Proving the ground-state spin of a seven-site cluster with 11 bonds as the repulsion varies

The seven sites have one orbital each, and the 11 bonds are 1–2–3–4–5–6, 1–3, 1–5, 1–7, 2–5, 2–7 and 3–7. The Hamiltonian is H = −t Σ hᵢⱼ + U Σ nᵢ↑nᵢ↓, where hᵢⱼ = Σσ (c†ᵢσ cⱼσ + h.c.) hops along a bond. Here t = 1, so energies are in units of t.

E(S) is the finite model's lowest energy with eight electrons and total spin S. Which spin is lowest at each point of 0.5 ≤ U ≤ 3?

Lower bounds are rounded down, intervals where the spin is proved are rounded inwards, and those that contain a crossing outwards. Percentages come from the printed intervals.

The one-electron levels are −3.533, −1.116, −0.375, 0.477, 1, 1.218 and 2.328, so eight free electrons close a shell below a gap of 0.523. Values on a grid prove nothing in between, but each E is a minimum of functions linear in U, and so is concave. It therefore lies above the chord through any two lower bounds, between their points, and below the straight line ⟨H(U)⟩ of any one trial state, whose slope is that state's number of doubly occupied sites. The lower bounds below come from verified Cholesky factorizations (the numbers of multiplets are 490 for S = 0 and 588 for S = 1; 0.5 s in all), and the lines from the lowest state at each point, rounded upwards.

U | E(0) ≥ | line above E(0) | E(1) ≥ | line above E(1) | other spins ≥
0.5 | −7.8602 | −9.057 + 2.3938U | −7.5327 | −8.5437 + 2.0222U | −6.1477
1.5 | −5.6241 | −8.7379 + 2.076U | −5.6155 | −8.3378 + 1.815U | −4.5625
1.54 | −5.5413 | −8.7188 + 2.0634U | −5.5430 | −8.3258 + 1.8071U | −4.5012
2 | −4.6243 | −8.4764 + 1.9261U | −4.7321 | −8.1715 + 1.7198U | −3.8089
3 | −2.9390 | −7.611 + 1.5574U | −3.0980 | −7.7609 + 1.5544U | −2.3793

The lines above E(1) from U = 2 and 3 meet at U ≈ 2.482467, at a height of −3.9022. The nearest rival chord, under E(0), is at −3.8112 there and clears both ends too, so S = 1 on that whole interval. Between U = 1.5 and 1.54, the chord under E(1) minus the line −8.7379 + 2.076U above E(0) goes from 0.0084 to −0.00214, which gives S = 0 from 1.5 up to 1.531. Between U = 1.54 and 1.5, the chord under E(0) minus the line −8.3258 + 1.8071U above E(1) goes from 0.001566 to −0.00895, which gives S = 1 from 1.54 down to 1.5341. The points were chosen one at a time, each near the middle of a long stretch that was still open. Using every interval's chords and the lines from its two ends, they decide this much:

point added | proved | share of the range left open
0.5 and 3 | S = 0 on (0.5, 1.02); S = 1 on (2.62, 3) | 64%
2 | S = 0 on (0.5, 1.12); S = 1 on (1.76, 3) | 26%
1.5 | S = 0 on (0.5, 1.527); S = 1 on (1.548, 3) | 0.84%
1.54 | S = 0 on (0.5, 1.5326); S = 1 on (1.5341, 3) | 0.060%

The singlet and the triplet cross somewhere in 1.5326 ≤ U ≤ 1.5341. At U = 1.54 their lines' slopes are 2.0634 and 1.8071, so raising U favours the triplet.